A particle in a heptomino

A · · ·
B · · ·
C · · ·
D E F G

A to G are unit squares. Bound the lowest eigenvalue λ of the continuum −∇² in the lettered region, with ψ = 0 on its walls. How is the kinetic energy shared between the directions?

Bounds, including the ranges in percent, are rounded outwards (lower ones down, upper ones up). Gaps and those ranges come from the printed bounds.

Enlarging the region lowers λ, so the enclosing 4×4 box gives λ ≥ π²(1/16 + 1/16) ≥ 1.233. Rounding it into a disc of the same area 7 also lowers it (Faber–Krahn), so λ ≥ 2.4048²π/7 ≥ 2.595. Along a wall-to-wall chord of length ℓ, the kinetic energy is at least π²/ℓ² per unit probability. Summed over the axis-parallel chords through a point, 1/ℓ² is 1/16 + 1/16 = 1/8 in D; 1/16 + 1 = 17/16 in A, B, C, E, F and G. So λ ≥ π²/8 ≥ 1.233.

The inscribed 1×4 rectangle ABCD gives λ ≤ 17π²/16 ≤ 10.49. A better trial state mixes the normalized ground states of two rectangles, each extended by zero: u₁ on ABCD (1×4, level 10.49) and u₂ on DEFG (4×1, level 10.49). Where they overlap, (∫uᵢuⱼ, ∫∇uᵢ·∇uⱼ) is (0.0576, 0.0712) for u₁u₂. These are rounded to the safe side, and ψ = u₁ + u₂ has ∫ψ² ≥ 2.1152 and ∫|∇ψ|² ≤ 21.1224, so λ ≤ 9.987.

Hersch's method gives each shared edge its own number p, and adds p∫ψ² over that edge to the energy on one side and −p∫ψ² on the other, which changes nothing in total. Each square then separates into intervals with these Robin coefficients at their ends (∞ at walls), and λ is at least the lowest square's level. The table gives each interval's two coefficients and its ground state, with rounded constants and coordinates measured within the square, and adds up the exact levels, each rounded down.

square | x ends: ground state | y ends: ground state | level ≥
A | (∞, ∞): sin(πx) | (−1.4, ∞): sinh(1.14(1−y)) | 9.86 − 1.31 = 8.55
B | (∞, ∞): sin(πx) | (−1.1, 1.4): sinh(1.07(1−y) + 1.0) | 9.86 − 1.14 = 8.72
C | (∞, ∞): sin(πx) | (−1.1, 1.1): exp(−1.1y) | 9.86 − 1.21 = 8.65
D | (∞, 1.1): sin(2.06x) | (∞, 1.1): sin(2.06y) | 4.24 + 4.24 = 8.48
E | (−1.1, 1.1): exp(−1.1x) | (∞, ∞): sin(πy) | −1.21 + 9.86 = 8.65
F | (−1.1, 1.4): sinh(1.07(1−x) + 1.0) | (∞, ∞): sin(πy) | −1.14 + 9.86 = 8.72
G | (−1.4, ∞): sinh(1.14(1−x)) | (∞, ∞): sin(πy) | −1.31 + 9.86 = 8.55

Hence λ ≥ 8.48, set by D. Subdividing tightens this. Each row below uses the optimal p on its grid for the lower bound, and Rayleigh–Ritz with piecewise biquadratic functions for the upper one. Graded parts grow as 1:3:5:… from both ends.

parts per side | numbers p | functions | lower | upper | gap/upper | time
1 | 6 | 13 | 8.58 | 9.42 | 8.9% | 7 ms
2 equal | 40 | 81 | 8.76 | 9.29 | 5.7% | 10 ms
4 equal | 192 | 385 | 8.97 | 9.21 | 2.6% | 30 ms
8 equal | 832 | 1665 | 9.091 | 9.191 | 1.1% | 90 ms
8 graded | 832 | 1665 | 9.133 | 9.183 | 0.54% | 90 ms
16 graded | 3456 | 6913 | 9.166 | 9.181 | 0.16% | 0.5 s

The certificate's 8.48 closes 89% of the gap between Faber–Krahn's 2.595 and the upper bound 9.181.

Let T be the ground state's kinetic energy along the x axis. Multiplying that term by t is the same as dividing lengths along the axis by √t, and the new level is at most 9.181 + (t − 1)T.

t | lower | upper | hence
0.25 | 3.0460 | 3.0475 | T ≤ 8.18
0.64 | 6.6607 | 6.6692 | T ≤ 7.01
0.81 | 8.027 | 8.045 | T ≤ 6.08
1.21 | 9.855 | 9.877 | T ≥ 3.20
1.44 | 10.258 | 10.274 | T ≥ 2.44
4 | 12.184 | 12.190 | T ≥ 1.00

With 9.166 ≤ λ ≤ 9.181, T is 34% to 67% of λ along x (the best trial state has 50.0%).